Relaxation rate of a facilitated spin chain with additive rates

In equilibrium the sites of an infinite chain independently hold 0 or 1, with probabilities 1/2 and 1/2. Site i is redrawn at a rate equal to the number of the sets {i + 1} and {i − 1, i + 2} that hold only 1's. Bound the generator's gap Δ.

All bounds are rounded outwards (lower ones down, upper ones up). The percentage width comes from the printed bounds, as does the percentage after “at least”, which is rounded down.

Minus the generator is H = Σhᵢ, where hᵢ = g(1 − average over site i), and the rate g depends on the context, which is written with a dot for that site. A site with 11 on its right is always mobile, so that string can spread to free any site, and only constants are invariant.

On 2 free sites (in parentheses) between fixed ones, the nonzero blocks of H are
0(00,01,10,11)10: [[1,−1,0,0], [−1,2,0,−1], [0,0,1,−1], [0,−1,−1,2]]/2, characteristic polynomial x(x − 1)(2x² − 4x + 1), eigenvalues 0, (2 − √2)/2, 1, (2 + √2)/2
0(00,01,10,11)11: [[1,−1,0,0], [−1,2,0,−1], [0,0,2,−2], [0,−1,−2,3]]/2, characteristic polynomial x(4x³ − 16x² + 17x − 4), eigenvalues 0, 0.329, 1.26, 2.41
0(01,11)00 (and 1 more with this spectrum): [[1,−1], [−1,1]]/2, eigenvalues 0, 1
0(01,10,11)01 (and 1 more with this spectrum): [[1,0,−1], [0,1,−1], [−1,−1,2]]/2, eigenvalues 0, 1/2, 3/2
1(00,01,10,11)10: [[2,−1,−1,0], [−1,3,0,−2], [−1,0,2,−1], [0,−2,−1,3]]/2, characteristic polynomial x(x − 1)(2x² − 8x + 7), eigenvalues 0, 1, (4 − √2)/2, (4 + √2)/2
1(00,01,10,11)11: [[2,−1,−1,0], [−1,3,0,−2], [−1,0,3,−2], [0,−2,−2,4]]/2, characteristic polynomial x(2x − 3)(2x² − 9x + 8), eigenvalues 0, (9 − √17)/4, 3/2, (9 + √17)/4

On 3 free sites, the slowest blocks of H are
0(000,001,010,011,100,101,110,111)10: [[1,−1,0,0,0,0,0,0], [−1,2,0,−1,0,0,0,0], [0,0,2,−1,0,0,−1,0], [0,−1,−1,3,0,0,0,−1], [0,0,0,0,2,−1,−1,0], [0,0,0,0,−1,3,0,−2], [0,0,−1,0,−1,0,3,−1], [0,0,0,−1,0,−2,−1,4]]/2, characteristic polynomial x(x − 1)(x − 2)(16x⁵ − 112x⁴ + 272x³ − 280x² + 115x − 13), eigenvalues 0, 0.177, 0.651, 1, 1.26, …
0(000,001,010,011,100,101,110,111)11: [[1,−1,0,0,0,0,0,0], [−1,2,0,−1,0,0,0,0], [0,0,3,−2,0,0,−1,0], [0,−1,−2,4,0,0,0,−1], [0,0,0,0,2,−1,−1,0], [0,0,0,0,−1,3,0,−2], [0,0,−1,0,−1,0,4,−2], [0,0,0,−1,0,−2,−2,5]]/2, characteristic polynomial x(2x² − 8x + 7)(4x⁵ − 32x⁴ + 86x³ − 96x² + 42x − 5), eigenvalues 0, 0.186, 0.671, (4 − √2)/2, 1.35, …
0(001,011,101,111)00: [[1,−1,0,0], [−1,2,0,−1], [0,0,1,−1], [0,−1,−1,2]]/2, characteristic polynomial x(x − 1)(2x² − 4x + 1), eigenvalues 0, (2 − √2)/2, 1, (2 + √2)/2

Upper bounds. A test function Σₓe^(ikx)uₓ gives Δ ≤ f/S, its Dirichlet form over its variance, per site. Below, [w] is 1 where the string w occurs and 0 elsewhere. For u = [000000] at k = 0, f sums probability × rate × |change|² over one direction of each move that contributes: 00000(1→0)1 1/128 × 1/2 × 1. S is the Fourier sum of the covariances at all distances. The best few distinct bounds from each length of string, with k the best multiple of π/2 or π/3 for each u:
u | mean | covariance at distance 0, 1, … | k | S | f | Δ ≤
[0] | 1/2 | 1/4 | 0 | 1/4 | 3/16 | 3/4
[00] | 1/4 | 3/16, 1/16 | 0 | 5/16 | 3/32 | 3/10
[10] | 1/4 | 3/16, −1/16 | π | 5/16 | 7/32 | 7/10
[000] | 1/8 | 7/64, 3/64, 1/64 | 0 | 15/64 | 1/32 | 2/15
[100] | 1/8 | 7/64, −1/64, −1/64 | π/2 | 9/64 | 1/16 | 4/9
[0000] | 1/16 | 15/256, 7/256, 3/256, 1/256 | 0 | 37/256 | 1/64 | 4/37
[00000] | 1/32 | 31/1024, 15/1024, 7/1024, 3/1024, … | 0 | 83/1024 | 1/128 | 8/83
[000000] | 1/64 | 63/4096, 31/4096, 15/4096, 7/4096, … | 0 | 177/4096 | 1/256 | 16/177
Optimizing u on 2, 3, 7, 9 sites (2, 4, 64, 256 parameters, 0.4 s) gives Δ ≤ 0.287, 0.122, 0.0604, 0.0524 at k = 0.

Lower bounds. Let εₘ be the least nonzero level of m consecutive terms with the worst fixed boundary. Terms more than 2 apart commute, so their products are ≥ 0, and ‖h‖ ≤ 2. Squaring the block and adding its translates, as Knabe did, then gives Δ ≥ (mεₘ − 2² × 2)/(m − 2), which no length below makes positive. More flexibly, a semidefinite program makes Σᵢⱼhᵢhⱼ/(m − |i − j|) − γΣhᵢ/m + Y⊗1 − 1⊗Y ≥ 0 on the block, where Y acts on the excited states of m − 1 terms, within each class of strings that they connect. Over all translates Y cancels and only distant products are missing, so H² ≥ γH and Δ ≥ γ.
m | largest matrix | εₘ ≥ | that boundary | unknowns in Y | γ | seconds
3 | 8 | 0.1774 | 0…10 | 32 | fails (≈ −0.12) | 0.03
4 | 16 | 0.1220 | 0…10 | 156 | 0.0102 | 0.1
5 | 32 | 0.0937 | 0…10 | 684 | 0.0265 | 0.3
6 | 64 | 0.0778 | 0…10 | 2860 | 0.0314 | 7
7 | 128 | 0.0678 | 0…10 | – | not run | 0.07
8 | 256 | 0.0611 | 0…10 | – | not run | 0.2

What mattered at m = 5. Each version of that inequality is limited by a worst block state (uncertified), whose products at distance 0, 1, … add up to about the best γ, in units of its energy. With Y = 0 it has 9, 8, 33, 37, 13% of its energy on successive terms, whereas Y forces equal shares.
version | % of its energy in the leading contexts | products by distance | γ
Y = 0 | 0·11: 70, 0·10: 13, 1·01: 11, 1·11: 5, the rest: 1 | 1.048, −0.896, −0.374, 0.065, 0.001 | none
no products beyond distance 2 | 0·11: 56, 0·10: 25, 1·01: 10, 1·11: 5, the rest: 4 | 1.050, −0.951, −0.122 | none
full | 0·11: 64, 0·10: 25, 1·11: 4, 1·01: 4, the rest: 3 | 1.0392, −1.0675, 0.0408, 0.0100, 0.0041 | 0.0265

So 0.0314 ≤ Δ ≤ 0.0524, a width of 40% of the upper bound. The level ε₈ exceeds Δ by at least 16%.